Is the CCSD density matrix that of any state? Phosphaethyne (HCP) with P–C–H at 135°, (8e, 8o)

The model geometry is linear, with these bond lengths in Å: C–P 1.54; C–H 1.08. From there the angle P–C–H is set to 135°. H is the Coulomb Hamiltonian of 8 electrons in the 8 natural orbitals of a ¹A′ CASSCF/cc-pVDZ solution, with 7 inner orbitals (6 a′, 1 a″) kept full. This finite model is defined by its integrals in double precision, and its lower bounds say nothing about the continuum.

Orbitals (Cs labels; main atomic weights):
1 (a′): σ(C–P, C–H); C 2s 46%, P 3p 27%
2 (a′): σ(C–P, C–H); C 2p 55%, H 1s 22%
3 (a″): π(C–P); P 3p 51%, C 2p 48%
4 (a′): in-plane π(C–P); C 2p 46%, P 3p 43%
5 (a′): in-plane π*(C–P); P 3p 51%, C 2p 39%
6 (a″): π*(C–P); C 2p 51%, P 3p 48%
7 (a′): σ*(C–P); P 3p 38%, C 2s 32%
8 (a′): σ*(C–H); H 1s 49%, C 2p 36%

The determinant Φ with occupations |22220000⟩ lies at −379.0993 hartree. E is H's lowest singlet eigenvalue, in millihartree (mEh) from there, and −E will be called the correlation energy. Which positivity conditions do the CCSD moments break, and does that take the CCSD energy below E?

Energy bounds are rounded outwards (lower ones down, upper ones up), and the Hartree–Fock, MP2, CCSD and CCSD(T) energies towards E. The bounds' gaps, and the percentages that follow, come from the printed numbers.

⟨H⟩ is linear in the one- and two-electron density matrices (the moments), so its minimum under conditions that every state obeys is a lower bound, here certified in interval arithmetic. The minimizing moments are called the optimum. With annihilators a, occupations n = a†a and their total N, ⟨B†B⟩ ≥ 0 for any linear combination B of monomials aa (D), a†a† (Q) or a†a (G). For aaa (T1) or a†aa (T2), the three-electron terms cancel in ⟨B†B + BB†⟩ ≥ 0. The moments are spin-invariant, and obey the sum rules ⟨X(N − 8)⟩ = ⟨XS_z⟩ = 0 for X = 1 or a†a.

Full CI (924 ¹A′ functions) gives a state Ψ with the leading weights |22220000⟩ 0.896, |22202000⟩ 0.028, |22111100⟩ 0.022, |22020200⟩ 0.018, |12120110⟩ 0.0038, |21120110⟩ 0.0028. Ψ proves E ≤ −131.936 and is numerically exact, so a lower bound's gap to that is its own slack. MP2, CCSD (iterated from the CISD amplitudes) and CCSD(T) are floating-point values for the same H, on the restricted Hartree–Fock solution that Φ relaxes to. Its HOMO–LUMO gap is 0.53 hartree. In mEh from Φ, it lies at −0.752, MP2 at −122.404, CCSD at −129.455 and CCSD(T) at −130.248.

The CCSD moments are symmetrized matrix elements between its left (Λ) and right states. They obey the sum rules and give its energy, but since the two states differ, squares need not be positive. Like the optima, they are uncertified. In this selection, n with no arrow counts both spins, and S is an orbital's spin.
rounded mean of | Ψ | CCSD | DQG+T1+T2 | DQG
n₁ | 1.980 | 1.981 | 1.979 | 1.972
n₂ | 1.974 | 1.975 | 1.974 | 1.971
n₃ | 1.923 | 1.928 | 1.920 | 1.910
n₄ | 1.903 | 1.909 | 1.901 | 1.887
n₅ | 0.098 | 0.092 | 0.100 | 0.114
n₆ | 0.079 | 0.073 | 0.082 | 0.092
n₇ | 0.023 | 0.022 | 0.023 | 0.028
n₈ | 0.020 | 0.020 | 0.020 | 0.026
a†₅↑a†₅↓a₄↓a₄↑ | −0.170 | −0.167 | −0.171 | −0.187
a†₆↑a†₆↓a₃↓a₃↑ | −0.139 | −0.136 | −0.142 | −0.143
a†₈↑a†₈↓a₂↓a₂↑ | −0.055 | −0.054 | −0.055 | −0.073
S₃·S₆ | −0.016 | −0.014 | −0.015 | −0.016
S₄·S₅ | −0.015 | −0.014 | −0.014 | −0.014

An eigenvalue is the least value of a condition's mean square over B with coefficients of norm 1. For the CCSD moments:
condition | eigenvalue | its operator B
D | −0.00051 | 0.71 a₅↓a₅↑ − 0.68 a₆↓a₆↑ + 0.11 a₄↓a₄↑ + …
Q | −0.00053 | 0.74 a†₃↑a†₃↓ − 0.66 a†₄↑a†₄↓ − 0.10 a†₅↑a†₅↓ + …
G | −0.00043 | 0.75 a†₃↑a₆↓ + 0.65 a†₄↑a₅↓ + …
T1 | above −10⁻⁵ | –
T2 | −0.00053 | 0.47 n₅↑a₄↑ + 0.34 n₅↓a₄↑ − 0.34 a†₆↑a₅↑a₃↑ − 0.24 a†₆↓a₅↓a₃↑ − 0.23 a†₄↓a₅↓a₅↑ + …

CCSD violates D, for example on orbitals 3 [π(C–P)], 4 [in-plane π(C–P)], 5 [in-plane π*(C–P)] and 6 [π*(C–P)]. Take B₁ = a₄↓a₃↑, B₂ = a₄↑a₃↓ and B₃ = a₆↓a₅↑.
rounded mean of | Ψ | CCSD
B₁†B₁ = n₃↑n₄↓ | 0.92578 | 0.92848
B₂†B₂ = n₃↓n₄↑ | 0.92578 | 0.92848
B₃†B₃ = n₅↑n₆↓ | 0.01272 | 0.00974
B₁†B₂ = a†₃↑a†₄↓a₄↑a₃↓ | −0.00803 | −0.00835
B₁†B₃ = a†₃↑a†₄↓a₆↓a₅↑ | 0.04659 | 0.04767
B₂†B₃ = a†₃↓a†₄↑a₆↓a₅↑ | −0.08833 | −0.08422
For B = B₁ − 2B₂ − 20B₃, the last column gives ⟨B†B⟩ = 0.92848 + 4×0.92848 + 400×0.00974 + 4×0.00835 − 40×0.04767 − 80×0.08422 = −0.07260, against 0.81902 in Ψ.

CCSD violates Q, for example on orbitals 3 [π(C–P)], 4 [in-plane π(C–P)], 5 [in-plane π*(C–P)] and 6 [π*(C–P)]. Take B₁ = a†₅↑a†₆↓, B₂ = a†₅↓a†₆↑ and B₃ = a†₃↑a†₄↓.
rounded mean of | Ψ | CCSD
B₁†B₁ = (1−n₅↑)(1−n₆↓) = 1 − n₅↑ − n₆↓ + n₅↑n₆↓ | 0.92440 | 0.92720
B₂†B₂ = (1−n₅↓)(1−n₆↑) = 1 − n₅↓ − n₆↑ + n₅↓n₆↑ | 0.92440 | 0.92720
B₃†B₃ = (1−n₃↑)(1−n₄↓) = 1 − n₃↑ − n₄↓ + n₃↑n₄↓ | 0.01262 | 0.00972
B₁†B₂ = a₆↓a₅↑a†₅↓a†₆↑ = a†₅↓a†₆↑a₆↓a₅↑ | −0.00800 | −0.00832
B₁†B₃ = a₆↓a₅↑a†₃↑a†₄↓ = a†₃↑a†₄↓a₆↓a₅↑ | 0.04659 | 0.04767
B₂†B₃ = a₆↑a₅↓a†₃↑a†₄↓ = a†₃↑a†₄↓a₆↑a₅↓ | −0.08833 | −0.08422
For B = B₁ − 2B₂ − 20B₃, the last column gives ⟨B†B⟩ = 0.92720 + 4×0.92720 + 400×0.00972 + 4×0.00832 − 40×0.04767 − 80×0.08422 = −0.08712, against 0.77200 in Ψ.

CCSD violates G, for example on orbitals 3 [π(C–P)], 4 [in-plane π(C–P)], 5 [in-plane π*(C–P)] and 6 [π*(C–P)]. Take B₁ = a†₆↑a₄↓, B₂ = a†₅↑a₃↓ and B₃ = a†₃↑a₅↓.
rounded mean of | Ψ | CCSD
B₁†B₁ = n₄↓(1−n₆↑) = n₄↓ − n₄↓n₆↑ | 0.92352 | 0.92610
B₂†B₂ = n₃↓(1−n₅↑) = n₃↓ − n₃↓n₅↑ | 0.92338 | 0.92592
B₃†B₃ = (1−n₃↑)n₅↓ = n₅↓ − n₃↑n₅↓ | 0.01086 | 0.00774
B₁†B₂ = a†₄↓a₆↑a†₅↑a₃↓ = −a†₄↓a†₅↑a₆↑a₃↓ | −0.00364 | −0.00375
B₁†B₃ = a†₄↓a₆↑a†₃↑a₅↓ = a†₃↑a†₄↓a₆↑a₅↓ | −0.08833 | −0.08422
B₂†B₃ = a†₃↓a₅↑a†₃↑a₅↓ = −a†₃↑a†₃↓a₅↓a₅↑ | 0.01861 | 0.01918
For B = 3B₁ − B₂ + 32B₃, the last column gives ⟨B†B⟩ = 9×0.92610 + 0.92592 + 1024×0.00774 + 6×0.00375 − 192×0.08422 − 64×0.01918 = −0.18868, against 2.22714 in Ψ.

The lower bounds L are:
conditions | L | gap over −E | seconds
DQ | −853.001 | 547% | 0.4
DQG | −149.333 | 13% | 0.5
DQG+T1 | −138.023 | 4.6% | 1.2
DQG+T1+T2 | −133.000 | 0.81% | 6.8
Each comes with an identity ⟨H⟩ − L = a sum of squares, which holds for any moments that obey the sum rules. Split by condition, the certificates found give, in mEh:
certificate | moments | D | Q | G | T1 | T2 | rounding | ⟨H⟩ − L
DQ | Ψ | 343.505 | 377.558 | – | – | – | 0.002 | 721.065
DQ | CCSD | 343.602 | 379.943 | – | – | – | 0.001 | 723.546
DQG | Ψ | 1.920 | 1.947 | 13.530 | – | – | 0.000 | 17.397
DQG | CCSD | 1.829 | 1.833 | 16.217 | – | – | −0.001 | 19.878
DQG+T1 | Ψ | 0.176 | 0.240 | 2.581 | 3.088 | – | 0.002 | 6.087
DQG+T1 | CCSD | 0.079 | 0.063 | 5.530 | 2.895 | – | 0.001 | 8.568
DQG+T1+T2 | Ψ | 0.005 | 0.011 | 0.414 | 0.000 | 0.633 | 0.001 | 1.064
DQG+T1+T2 | CCSD | 0.007 | 0.003 | 2.173 | 0.000 | 1.362 | 0.000 | 3.545

CCSD is at least 2.481 mEh above E (about 1.9% of −E), although no state has its moments. CCSD(T) is at least 1.688 mEh above E (about 1.3% of −E). MP2 is at least 9.532 mEh above E (about 7.2% of −E).